Moments of a positive wave function for a sextic potential in three dimensions

(a) A particle in three dimensions has H = −∇² + V with V = r⁶/4 + r⁴/2 − 2r² (ħ²/2m = 1). E₀ is its lowest energy with angular momentum ℓ = 1. Enclose E₀ by the method of Handy and Bessis, with no trial state.
(b) As in (a), with V = r⁶/4 + 2r⁴ − 2r².

Bounds are rounded outwards (lower ones down, upper ones up). Gaps and percentages come from the rounded numbers as printed.

(a) Writing ψ = rYf(r), with Y a spherical harmonic, makes f a radial function in 5 dimensions, with ∇²f = f″ + 4f′/r and weight r⁴.

The lowest eigenfunction f is positive, so μₙ = (r²ⁿ e^(−r⁴/8 − r²/4), f) are moments of a positive measure; set μ₀ = 1. Moving H onto the test function gives Eμₙ = (H(r²ⁿ e^(−r⁴/8 − r²/4)), f), which fixes each next moment.

Eμ₀ = 5μ₀/2 + 5μ₁/4 gives μ₁ = (4E − 10)/5. Now μ₁ ≥ 0, that is E ≥ 2.5.

Eμ₁ = −10μ₀ + 9μ₁/2 + 13μ₂/4 gives μ₂ = (16E² − 112E + 380)/65. By Cauchy–Schwarz, μ₀μ₂ − μ₁² ≥ 0, that is −16E² + 60E + 75 ≥ 0. Its real zeros are near −0.989 and 4.7391. It is negative for E ≥ 4.74, so E₀ < 4.74.

Eμ₂ = −28μ₁ + 13μ₂/2 + 21μ₃/4 gives μ₃ = (64E³ − 864E² + 10256E − 24440)/1365. By Cauchy–Schwarz, μ₁μ₃ − μ₂² ≥ 0, that is −64E⁴ + 688E³ + 3964E² − 25520E + 4525 ≥ 0. Its real zeros are near −6.88, 0.183, 4.2655 and 13.2. It is negative on [2.5, 4.26], so E₀ > 4.26.

So 4.26 ≤ E₀ ≤ 4.74, a gap of 8.4% of the height above the bottom of the well (5.70). Numerically (uncertified) E₀ ≈ 4.440. On the same scale the lower bounds 2.50 and 4.26 miss it by 34% and 3.2%, and the upper by 5.3%.

(b) The lowest eigenfunction f is positive, so μₙ = (r²ⁿ e^(−r⁴/8 − r²), f) are moments of a positive measure; set μ₀ = 1. Moving H onto the test function gives Eμₙ = (H(r²ⁿ e^(−r⁴/8 − r²)), f), which fixes each next moment.

Eμ₀ = 10μ₀ − 5μ₁/2 gives μ₁ = (20 − 2E)/5. Now μ₁ ≥ 0, that is E ≤ 10.

Eμ₁ = −10μ₀ + 18μ₁ − μ₂/2 gives μ₂ = (4E² − 112E + 620)/5. By Cauchy–Schwarz, μ₀μ₂ − μ₁² ≥ 0, that is 4E² − 120E + 675 ≥ 0. Its real zeros are near 7.50000 and 22.5. It is negative on [7.501, 10], so E₀ < 7.501.

Eμ₂ = −28μ₁ + 26μ₂ + 3μ₃/2 gives μ₃ = (8E³ − 432E² + 6952E − 31120)/15. By Cauchy–Schwarz, μ₁μ₃ − μ₂² ≥ 0, that is −4E⁴ + 232E³ − 4691E² + 38620E − 110975 ≥ 0. Its real zeros are near 7.463509, 8.45, 19.4 and 22.7. It is negative for E ≤ 7.4635, so E₀ > 7.4635.

So 7.4635 ≤ E₀ ≤ 7.5010, a gap of 0.47% of the height above the bottom of the well (7.94). Numerically (uncertified) E₀ ≈ 7.46615. On the same scale the lower bound misses it by 0.033%, and the upper bounds 10.0000 and 7.5010 by 32% and 0.44%.